Density-matrix conditions for a nine-site piece of the triangular lattice in the Hubbard model

The sites, with one orbital each, lie on a triangular grid:

 1   2
   3   4   5   6
         7   8
       9

The 13 nearest-neighbour bonds are 1–2–3–4–5–6, 7–8, 1–3, 2–4, 4–7, 5–7, 5–8, 6–8 and 7–9. The Hamiltonian is H = −t Σ hᵢⱼ + U Σ nᵢ↑nᵢ↓, where hᵢⱼ = Σσ (c†ᵢσ cⱼσ + h.c.) hops along a bond. Here t = 1 and U = 4, so energies are in units of t.

We bound E₀, the lowest energy of this finite lattice model with eight electrons and any spin, by minimizing ⟨H⟩ under conditions that every two-electron density matrix obeys. The dual solutions are verified in interval arithmetic.

Bounds are rounded outwards (lower ones down, upper ones up). Gaps, gains and their percentages come from the printed numbers.

The one-electron levels are −3.231, −2.288, −0.796, −0.142, 0.676, 1 (twice), 1.704 and 2.076, so eight free electrons close a shell below a gap of 0.818. The best determinant found, which breaks spin symmetry with |n↑ − n↓| up to 0.88, gives E₀ ≤ −6.484 and a Lanczos vector of spin 0 over 15,876 determinants gives E₀ ≤ −7.661, a correlation energy of 1.177.

Averaged over spin rotations and the symmetry (2↔3), the one- and two-electron density matrices have 1218 distinct entries, which fix ⟨H⟩ and are tied by ⟨Σnᵢ⟩ = 8 and ⟨c†c(Σnᵢ − 8)⟩ = 0. Condition D asks for ⟨A†A⟩ ≥ 0 for every combination A of products cc, which gives blocks of 45 singlet and 36 triplet pairs. Alone, it lets all 28 electron pairs take the ground state of two electrons with the one-body terms divided by 7. That energy is at least −0.8221 for a singlet and −0.7884 for a triplet, so E₀ ≥ 28×(−0.8221) = −23.0188. This puts 6.70 electrons in one orbital.

Q does the same for c†c†, and G for c†c less a constant, with 81 charge and 81 spin operators. T1 and T2 ask for ⟨A†A + AA†⟩ ≥ 0 with A made of ccc or of c†cc, in which three-electron terms cancel. Here their terms lie on at most two sites or on one of the 19 connected triples. Symmetry splits the blocks further.

conditions | largest block | seconds | E₀ ≥ | gap/correlation energy
DQ | 37 | 1.0 | −9.943 | 194%
DG | 65 | 1.7 | −8.390 | 62%
DQG | 65 | 2.1 | −8.301 | 54%
DQG + T1 | 87 | 2.8 | −8.104 | 38%
DQG + T2 terms within a bond | 71 | 2.1 | −8.293 | 54%
DQG + T2 terms on any two sites | 179 | 3.3 | −8.123 | 39%
DQG + T1 + T2 | 269 | 8.3 | −7.912 | 21%

The optima found violate the missing conditions by these lowest eigenvalues, for A with a unit vector of coefficients over distinct products of spin orbitals.

optimum | Q (singlet, triplet) | G (charge, spin) | T1 (spin ½, 3/2) | T2 (spin ½, 3/2)
D | −2.9, −2.9 | −7.3, −20 | −2.6, −2.3 | −14, −15
DQ | imposed | −0.36, −0.44 | −0.11, −0.057 | −0.44, −0.44
DG | −0.069, −0.0068 | imposed | −0.050, −0.019 | −0.063, −0.036
DQG | imposed | imposed | −0.042, −0.023 | −0.060, −0.038
DQG + T1 | imposed | imposed | imposed | −0.026, −0.028

A most violated T2 operator at the DQG optimum has 2%, 73% and 25% of its weight on one, two and three sites. Of the 0.389 that T1 and T2 gain together, T1 alone brings 51% and T2 within bonds 2%. Taking one block out of DQG lowers its unrounded bound by 0.323 for G's spin block, 0.229 for D's singlets, 0.083 for Q's singlets, 0.069 for G's charge block and 0.004 for D's triplets, and by under 0.001 for Q's triplets. Some of the uncertified optimal moments compare with the symmetry-averaged trial state's as follows.

moment | DQ | DQG | all five | trial state
⟨n₁⟩ | 0.908 | 0.915 | 0.935 | 0.939
⟨n₂⟩ | 0.808 | 0.805 | 0.788 | 0.745
⟨n₄⟩ | 0.939 | 0.931 | 0.926 | 0.948
⟨n₅⟩ | 0.851 | 0.841 | 0.833 | 0.842
⟨n₆⟩ | 0.898 | 0.916 | 0.915 | 0.912
⟨n₁↑n₁↓⟩ | 0.027 | 0.052 | 0.066 | 0.080
⟨n₂↑n₂↓⟩ | 0.011 | 0.044 | 0.056 | 0.060
⟨n₄↑n₄↓⟩ | 0.045 | 0.090 | 0.107 | 0.138
⟨n₅↑n₅↓⟩ | 0.023 | 0.056 | 0.075 | 0.093
⟨n₆↑n₆↓⟩ | 0.029 | 0.060 | 0.069 | 0.077
⟨h₁₂⟩ | 0.878 | 0.830 | 0.788 | 0.793
⟨h₂₃⟩ | 1.150 | 1.043 | 1.122 | 1.294
⟨h₂₄⟩ | 0.654 | 0.686 | 0.712 | 0.704
⟨h₄₅⟩ | 0.940 | 0.833 | 0.917 | 1.052
⟨h₄₇⟩ | 0.645 | 0.714 | 0.683 | 0.587
⟨S₁·S₂⟩ | −0.360 | −0.191 | −0.149 | −0.112
⟨S₂·S₃⟩ | −0.606 | −0.238 | −0.261 | −0.310
⟨S₂·S₄⟩ | −0.176 | −0.116 | −0.110 | −0.066
⟨S₄·S₅⟩ | −0.403 | −0.154 | −0.179 | −0.211
natural occupation 3 | 1.825 | 1.704 | 1.685 | 1.726
natural occupation 4 | 1.585 | 1.383 | 1.420 | 1.621
natural occupation 5 | 0.233 | 0.371 | 0.377 | 0.338
natural occupation 6 | 0.179 | 0.284 | 0.282 | 0.226

As U varies, the first three rungs give these lower bounds.

U | best determinant | trial spin | E₀ ≤ | DQ | DG | DQG | last gap/correlation energy
−4 | −21.565 | 0 | −22.733 | −113.053 | −23.213 | −23.094 | 31%
1 | −11.046 | 0 | −11.177 | −11.556 | −11.230 | −11.216 | 30%
2 | −9.202 | 0 | −9.734 | −10.765 | −9.950 | −9.901 | 31%
4 | −6.484 | 0 | −7.661 | −9.943 | −8.390 | −8.301 | 54%
8 | −4.349 | 0 | −5.697 | −9.305 | −7.147 | −7.010 | 97%
16 | −3.006 | 0 | −4.409 | −8.869 | −6.473 | −6.196 | 127%